Forces and potentials from energy bounds for ¹A₁, ³A₁ and ³B₂ in BHe₂⁷⁺ (isosceles triangle with apex angle 45°, R = 0.8 bohr)

Two electrons move in the continuum around fixed nuclei: He(1) and He(2) are each a distance R from B, at an angle of 45°, where R = 0.8. In atomic units Ĥ = h₁ + h₂ + 1/r₁₂, with h = −∇²/2 − 2/r_He(1) − 5/r_B − 2/r_He(2). Energies omit the nuclear repulsion, 4/0.6123 + 2·10/0.8 ≈ 31.533. The point group is C2v, with He(1) at (0, 0.31, −0.41), B at (0, 0, 0.33) and He(2) at (0, −0.31, −0.41). In each of the sectors ¹A₁ (totally symmetric), ³A₁ and ³B₂ (transforming like y), the levels are E₀ ≤ E₁ ≤ …, with each multiplet counted once. What does an enclosure of E₀ prove about the exact state?

Bounds are rounded outwards (lower ones and ρ down, upper ones up), and the factor 2λ + 2c − s is rounded up. Relative widths come from the printed numbers.

Certified lower bounds on the levels of h include −17.666 (1a₁), −10.772 (2a₁), −8.028 (1b₂), −6.145 (3a₁), −4.997 (4a₁), −4.957 (2b₂) and −3.809 (3b₂). Their sums bound the levels of Ĥ, as the repulsion is positive. Bazley's projection, 1/r₁₂ ≥ (Q r₁₂ Q)⁻¹ with Q spanned by the pairs of 39 orbitals, restores part of it:

sector | some low configurations without repulsion | Bazley's E₀ ≥ | Bazley's E₁ ≥
¹A₁ | (1a₁)² −35.332, 1a₁ 2a₁ −28.438, 1a₁ 3a₁ −23.811 | −32.708 | −26.845
³A₁ | 1a₁ 2a₁ −28.438, 1a₁ 3a₁ −23.811, 1a₁ 4a₁ −22.663 | −27.187 | −22.753
³B₂ | 1a₁ 1b₂ −25.694, 1a₁ 2b₂ −22.623, 1a₁ 3b₂ −21.475 | −24.472 | −21.639

A normalized ψ of K correlated Gaussians has λ = ⟨Ĥ⟩ and r = (Ĥ − λ)ψ. Even with half its kinetic energy, h is certified to stay above −32. So with T the electrons' kinetic energy and any s > 0, Ĥ + c ≥ (T + s)/2 for c = 64 + s/2. Given ρ ≤ E₁ and μ ≥ ⟨r|(Ĥ + c)⁻¹|r⟩, the weighted Temple inequality bounds λ − E₀ by ε = μ(ρ + c)/(ρ − λ). Where Bazley's bound on E₀ is closer, ε is the distance to that. The part χ of ψ orthogonal to the exact state lies above ρ and has ⟨χ|Ĥ − E₀|χ⟩ ≤ ε, so ‖χ‖² ≤ b = ε/(ρ − λ) and ⟨χ|T|χ⟩ ≤ τ = 2ε + (2λ + 2c − s)b. By hydrogen's inequality ⟨χ|1/r|χ⟩ ≤ ‖χ‖‖∇χ‖, its 1/r₁₂ is at most √(bτ), and its Σ1/r over both electrons twice that. For an operator A ≥ 0, √⟨A⟩ obeys the triangle inequality, so the exact mean lies between the two values (√⟨ψ|A|ψ⟩ ± √⟨χ|A|χ⟩)², once the larger is divided by 1 − b. Each step is rounded outwards, with μ covering the rounding of λ, and each ± has one more unit in its last digit for the rounding of the root before it.

¹A₁ has ρ = −26.845, s = 20 and c = 74. Some smaller bases give:

K | λ | μ | ε | b | τ | √(T in ψ) ± √τ | exact T
32 | −32.4468 | 0.00217 | 0.0183 | 0.00327 | 0.243 | 4.596 ± 0.494 | [16.8, 26.0]
64 | −32.44771 | 0.000187 | 0.00158 | 0.000283 | 0.0211 | 4.596 ± 0.147 | [19.7, 22.6]
128 | −32.447780 | 1.40×10⁻⁵ | 0.000118 | 2.11×10⁻⁵ | 0.00157 | 4.5958 ± 0.0398 | [20.75, 21.49]

At K = 256 (45 s), λ = −32.4477843 and μ = 2.51×10⁻⁶. Rounding up, ε = 0.0000212, b = 0.0000212/5.6027843 = 3.79×10⁻⁶, τ = 2·0.0000212 + 63.11·3.79×10⁻⁶ = 0.000282 and √(bτ) = 3.27×10⁻⁵.

A | mean in ψ | its root ± √(bound in χ) | exact mean | relative width
T | 21.12158 | 4.5958 ± 0.0169 | [20.96, 21.28] | 1.5%
1/r₁₂ | 2.692819 | 1.64098 ± 0.00573 | [2.674, 2.712] | 1.4%
Σ1/r_He(1) | 2.774440 | 1.66567 ± 0.00810 | [2.747, 2.802] | 2.0%
Σ1/r_B | 9.032884 | 3.00548 ± 0.00810 | [8.984, 9.082] | 1.1%

³A₁ has ρ = −22.753, s = 20 and c = 74. Some smaller bases give:

K | λ | μ | ε | b | τ | √(T in ψ) ± √τ | exact T
32 | −27.1500 | 0.00423 | 0.0370 | 0.00842 | 0.695 | 4.324 ± 0.835 | [12, 27]
64 | −27.15165 | 0.000382 | 0.00446 | 0.00102 | 0.0841 | 4.324 ± 0.291 | [16.2, 21.4]
128 | −27.151789 | 4.14×10⁻⁵ | 0.000483 | 0.000110 | 0.00908 | 4.3239 ± 0.0954 | [17.8, 19.6]

At K = 256 (45 s), λ = −27.1518026 and μ = 6.48×10⁻⁶. Rounding up, ε = 0.0000755, b = 0.0000755/4.3988026 = 1.72×10⁻⁵, τ = 2·0.0000755 + 73.70·1.72×10⁻⁵ = 0.00142 and √(bτ) = 0.000157.

A | mean in ψ | its root ± √(bound in χ) | exact mean | relative width
T | 18.69576 | 4.3239 ± 0.0378 | [18.37, 19.03] | 3.5%
1/r₁₂ | 1.24449 | 1.1156 ± 0.0127 | [1.216, 1.274] | 4.7%
Σ1/r_He(1) | 3.65171 | 1.9109 ± 0.0179 | [3.58, 3.73] | 4.1%
Σ1/r_B | 6.49704 | 2.5489 ± 0.0179 | [6.40, 6.59] | 2.9%

³B₂ has ρ = −21.639, s = 20 and c = 74. Some smaller bases give:

K | λ | μ | ε | b | τ | √(T in ψ) ± √τ | exact T
32 | −24.4345 | 0.00507 | 0.0375 | 0.0135 | 1.15 | 4.11 ± 1.09 | [9, 28]
64 | −24.4365 | 0.000685 | 0.0129 | 0.00462 | 0.392 | 4.115 ± 0.628 | [12, 23]
128 | −24.43676 | 9.91×10⁻⁵ | 0.00186 | 0.000665 | 0.0564 | 4.115 ± 0.239 | [15.0, 19.0]

At K = 256 (41 s), λ = −24.436792 and μ = 1.79×10⁻⁵. Rounding up, ε = 0.000336, b = 0.000336/2.797792 = 0.000121, τ = 2·0.000336 + 79.13·0.000121 = 0.0103 and √(bτ) = 0.00112.

A | mean in ψ | its root ± √(bound in χ) | exact mean | relative width
T | 16.9348 | 4.115 ± 0.103 | [16.0, 17.8] | 11%
1/r₁₂ | 1.20686 | 1.0986 ± 0.0336 | [1.13, 1.29] | 13%
Σ1/r_He(1) | 2.95698 | 1.7196 ± 0.0475 | [2.79, 3.13] | 11%
Σ1/r_B | 6.15010 | 2.4799 ± 0.0475 | [5.91, 6.39] | 7.8%

The total energy E is E₀ ∈ [λ − ε, λ] plus the centres' own [31.5328, 31.5329]. The virial theorem gives the force on a uniform stretch, −R dE/dR = E + ⟨T⟩:

state | E | E + ⟨T⟩ | dE/dR | the frame tends to
¹A₁ | [−0.9151, −0.9148] | [20.0449, 20.3652] | [−25.46, −25.05] | expand
³A₁ | [4.3809, 4.3811] | [22.7509, 23.4111] | [−29.27, −28.43] | expand
³B₂ | [7.0956, 7.0962] | [23.0956, 24.8962] | [−31.2, −28.8] | expand

The exact means are ordered (with overlapping ones in braces) as follows.
T: ³B₂ < ³A₁ < ¹A₁
1/r₁₂: {³B₂, ³A₁} < ¹A₁
Σ1/r_He(1): {¹A₁, ³B₂} < ³A₁
Σ1/r_B: ³B₂ < ³A₁ < ¹A₁